Frustration among eleven commuting Pauli strings on four qubits

Each site has a spin ½ with Pauli matrices X, Y, Z, and a string is a product of these. Using the relations among its commuting terms, find the lowest eigenvalue E₀ of
  (a) H = −5X₁Z₄ − 4Y₂Y₃ − 4X₁X₂X₃ + 3Z₁Y₂Y₄ − 3Y₁Y₂X₄ + 5Y₁Y₃X₄ + 4Z₁Y₃Y₄ − 3X₂X₃Z₄ − 4Y₁Z₂X₃Y₄ + 4Z₁X₂Z₃X₄ + 2Z₁Z₂X₃X₄
  (b) H = −3X₁Z₄ − 3Y₂Y₃ + 2X₁X₂Z₃ − 2Z₁Y₂Y₄ − 3Y₁Y₃X₄ − 3Z₂X₃Z₄ − 2X₂Z₃Z₄ − Z₁X₂X₃X₄ − 3X₁Y₂Y₃Z₄ − 3Z₁Z₂Z₃X₄ + 2Y₁X₂X₃Y₄
  (c) H = 2Z₁X₄ − 2Y₂Y₃ − 2Z₁X₂Z₃ − 2Z₁Z₂X₃ − Y₁Y₂Z₄ + X₁Y₂Y₄ − 2Y₁Y₃Z₄ − X₁Y₃Y₄ − Z₂X₃X₄ + 2X₂Z₃X₄ − Y₁Z₂Z₃Y₄
  (d) H = Z₁X₄ − 2Y₂Y₃ − 2Z₁Z₂Z₃ + Z₁X₂X₃ − X₁Y₂Y₄ + 2Y₁Y₂Z₄ − 2X₁Y₃Y₄ + Y₁Y₃Z₄ − 2X₂X₃X₄ − 2Y₁Z₂X₃Y₄ − 2X₁Z₂X₃Z₄

(a) Give each string the sign that H favours: g₁ = X₁Z₄, g₂ = Y₂Y₃, g₃ = X₁X₂X₃, g₄ = −Z₁Y₂Y₄, g₅ = Y₁Y₂X₄, g₆ = −Y₁Y₃X₄, g₇ = −Z₁Y₃Y₄, g₈ = X₂X₃Z₄, g₉ = Y₁Z₂X₃Y₄, g₁₀ = −Z₁X₂Z₃X₄, g₁₁ = −Z₁Z₂X₃X₄. With the projectors uₖ = (1 − gₖ)/2,
  H = −41 + 10u₁ + 8u₂ + 8u₃ + 6u₄ + 6u₅ + 10u₆ + 8u₇ + 6u₈ + 8u₉ + 8u₁₀ + 4u₁₁.

Where a product is −1, at least one factor is −1. Among the frustrated products are
  g₁g₆g₇ = (Z₁Y₃Y₄)(−Z₁Y₃Y₄) = −1, so u₁ + u₆ + u₇ ≥ 1
  g₁g₉g₁₁ = (Z₁Z₂X₃X₄)(−Z₁Z₂X₃X₄) = −1, so u₁ + u₉ + u₁₁ ≥ 1
  g₂g₅g₆ = (Y₁Y₃X₄)(−Y₁Y₃X₄) = −1, so u₂ + u₅ + u₆ ≥ 1
  g₃g₄g₉ = (−Y₁Z₂X₃Y₄)(Y₁Z₂X₃Y₄) = −1, so u₃ + u₄ + u₉ ≥ 1
With weights 8, 2, 2 and 6 they add up to 10u₁ + 2u₂ + 6u₃ + 6u₄ + 2u₅ + 10u₆ + 8u₇ + 8u₉ + 2u₁₁ ≥ 18. No coefficient exceeds H's, so E₀ ≥ −41 + 18 = −23.

The strings g₁, g₂, g₃ and g₄ are independent, so some state has g₁ = g₂ = g₃ = g₄ = 1. In it
  g₅ = g₁g₄ = 1
  g₆ = −g₁g₂g₄ = −1
  g₇ = g₂g₄ = 1
  g₈ = g₁g₃ = 1
  g₉ = −g₃g₄ = −1
  g₁₀ = g₁g₂g₃g₄ = 1
  g₁₁ = g₁g₃g₄ = 1
It pays for g₆ and g₉, and has energy −41 + 10 + 8 = −23. The bounds meet, so E₀ = −23.

(b) Let g₁ = X₁Z₄, g₂ = Y₂Y₃, g₃ = −X₁X₂Z₃, g₄ = Z₁Y₂Y₄, g₅ = Y₁Y₃X₄, g₆ = Z₂X₃Z₄, g₇ = X₂Z₃Z₄, g₈ = Z₁X₂X₃X₄, g₉ = X₁Y₂Y₃Z₄, g₁₀ = Z₁Z₂Z₃X₄, g₁₁ = −Y₁X₂X₃Y₄. Then
  H = −27 + 6u₁ + 6u₂ + 4u₃ + 4u₄ + 6u₅ + 6u₆ + 4u₇ + 2u₈ + 6u₉ + 6u₁₀ + 4u₁₁.

Among the frustrated products are
  g₁g₃g₇ = (−X₂Z₃Z₄)(X₂Z₃Z₄) = −1, so u₁ + u₃ + u₇ ≥ 1
  g₂g₈g₁₀ = (−Z₁Z₂Z₃X₄)(Z₁Z₂Z₃X₄) = −1, so u₂ + u₈ + u₁₀ ≥ 1
  g₃g₆g₉ = (−X₁Y₂Y₃Z₄)(X₁Y₂Y₃Z₄) = −1, so u₃ + u₆ + u₉ ≥ 1
  g₄g₅g₉ = (−X₁Y₂Y₃Z₄)(X₁Y₂Y₃Z₄) = −1, so u₄ + u₅ + u₉ ≥ 1
  g₅g₇g₁₁ = (Y₁X₂X₃Y₄)(−Y₁X₂X₃Y₄) = −1, so u₅ + u₇ + u₁₁ ≥ 1
With weights 2, 2, 2, 4 and 2 they add up to 2u₁ + 2u₂ + 4u₃ + 4u₄ + 6u₅ + 2u₆ + 4u₇ + 2u₈ + 6u₉ + 2u₁₀ + 2u₁₁ ≥ 12, so E₀ ≥ −27 + 12 = −15.

The strings g₁, g₂, g₃ and g₄ are independent, so some state has g₁ = g₂ = g₄ = 1, g₃ = −1. In it
  g₅ = −g₁g₂g₄ = −1
  g₆ = −g₁g₂g₃ = 1
  g₇ = −g₁g₃ = 1
  g₈ = g₁g₂g₃g₄ = −1
  g₉ = g₁g₂ = 1
  g₁₀ = −g₁g₃g₄ = 1
  g₁₁ = −g₂g₃g₄ = 1
It pays for g₃, g₅ and g₈, and has energy −27 + 4 + 6 + 2 = −15. The bounds meet, so E₀ = −15.

(c) Let g₁ = −Z₁X₄, g₂ = Y₂Y₃, g₃ = Z₁X₂Z₃, g₄ = Z₁Z₂X₃, g₅ = Y₁Y₂Z₄, g₆ = −X₁Y₂Y₄, g₇ = Y₁Y₃Z₄, g₈ = X₁Y₃Y₄, g₉ = Z₂X₃X₄, g₁₀ = −X₂Z₃X₄, g₁₁ = Y₁Z₂Z₃Y₄. Then
  H = −17 + 4u₁ + 4u₂ + 4u₃ + 4u₄ + 2u₅ + 2u₆ + 4u₇ + 2u₈ + 2u₉ + 4u₁₀ + 2u₁₁.

Among the frustrated products are
  g₁g₄g₉ = (−Z₂X₃X₄)(Z₂X₃X₄) = −1, so u₁ + u₄ + u₉ ≥ 1
  g₁g₅g₆ = (X₁Y₂Y₄)(−X₁Y₂Y₄) = −1, so u₁ + u₅ + u₆ ≥ 1
  g₄g₈g₁₁ = (−Y₁Z₂Z₃Y₄)(Y₁Z₂Z₃Y₄) = −1, so u₄ + u₈ + u₁₁ ≥ 1
With weights 2, 2 and 2 they add up to 4u₁ + 4u₄ + 2u₅ + 2u₆ + 2u₈ + 2u₉ + 2u₁₁ ≥ 6, so E₀ ≥ −17 + 6 = −11.

The strings g₁, g₂, g₃ and g₅ are independent, so some state has g₁ = g₂ = g₃ = g₅ = 1. In it
  g₄ = g₂g₃ = 1
  g₆ = −g₁g₅ = −1
  g₇ = g₂g₅ = 1
  g₈ = g₁g₂g₅ = 1
  g₉ = −g₁g₂g₃ = −1
  g₁₀ = g₁g₃ = 1
  g₁₁ = −g₁g₃g₅ = −1
It pays for g₆, g₉ and g₁₁, and has energy −17 + 2 + 2 + 2 = −11. The bounds meet, so E₀ = −11.

(d) Let g₁ = −Z₁X₄, g₂ = Y₂Y₃, g₃ = Z₁Z₂Z₃, g₄ = −Z₁X₂X₃, g₅ = X₁Y₂Y₄, g₆ = −Y₁Y₂Z₄, g₇ = X₁Y₃Y₄, g₈ = −Y₁Y₃Z₄, g₉ = X₂X₃X₄, g₁₀ = Y₁Z₂X₃Y₄, g₁₁ = X₁Z₂X₃Z₄. Then
  H = −18 + 2u₁ + 4u₂ + 4u₃ + 2u₄ + 2u₅ + 4u₆ + 4u₇ + 2u₈ + 4u₉ + 4u₁₀ + 4u₁₁.

Among the frustrated products are
  g₁g₇g₈ = (Y₁Y₃Z₄)(−Y₁Y₃Z₄) = −1, so u₁ + u₇ + u₈ ≥ 1
  g₅g₉g₁₁ = (−X₁Z₂X₃Z₄)(X₁Z₂X₃Z₄) = −1, so u₅ + u₉ + u₁₁ ≥ 1
  g₆g₉g₁₀ = (−Y₁Z₂X₃Y₄)(Y₁Z₂X₃Y₄) = −1, so u₆ + u₉ + u₁₀ ≥ 1
With weights 2, 2 and 2 they add up to 2u₁ + 2u₅ + 2u₆ + 2u₇ + 2u₈ + 4u₉ + 2u₁₀ + 2u₁₁ ≥ 6, so E₀ ≥ −18 + 6 = −12.

The strings g₁, g₂, g₃ and g₅ are independent, so some state has g₁ = −1, g₂ = g₃ = g₅ = 1. In it
  g₄ = g₂g₃ = 1
  g₆ = −g₁g₅ = 1
  g₇ = g₂g₅ = 1
  g₈ = −g₁g₂g₅ = 1
  g₉ = g₁g₂g₃ = −1
  g₁₀ = g₂g₃g₅ = 1
  g₁₁ = −g₁g₂g₃g₅ = 1
It pays for g₁ and g₉, and has energy −18 + 2 + 4 = −12. The bounds meet, so E₀ = −12.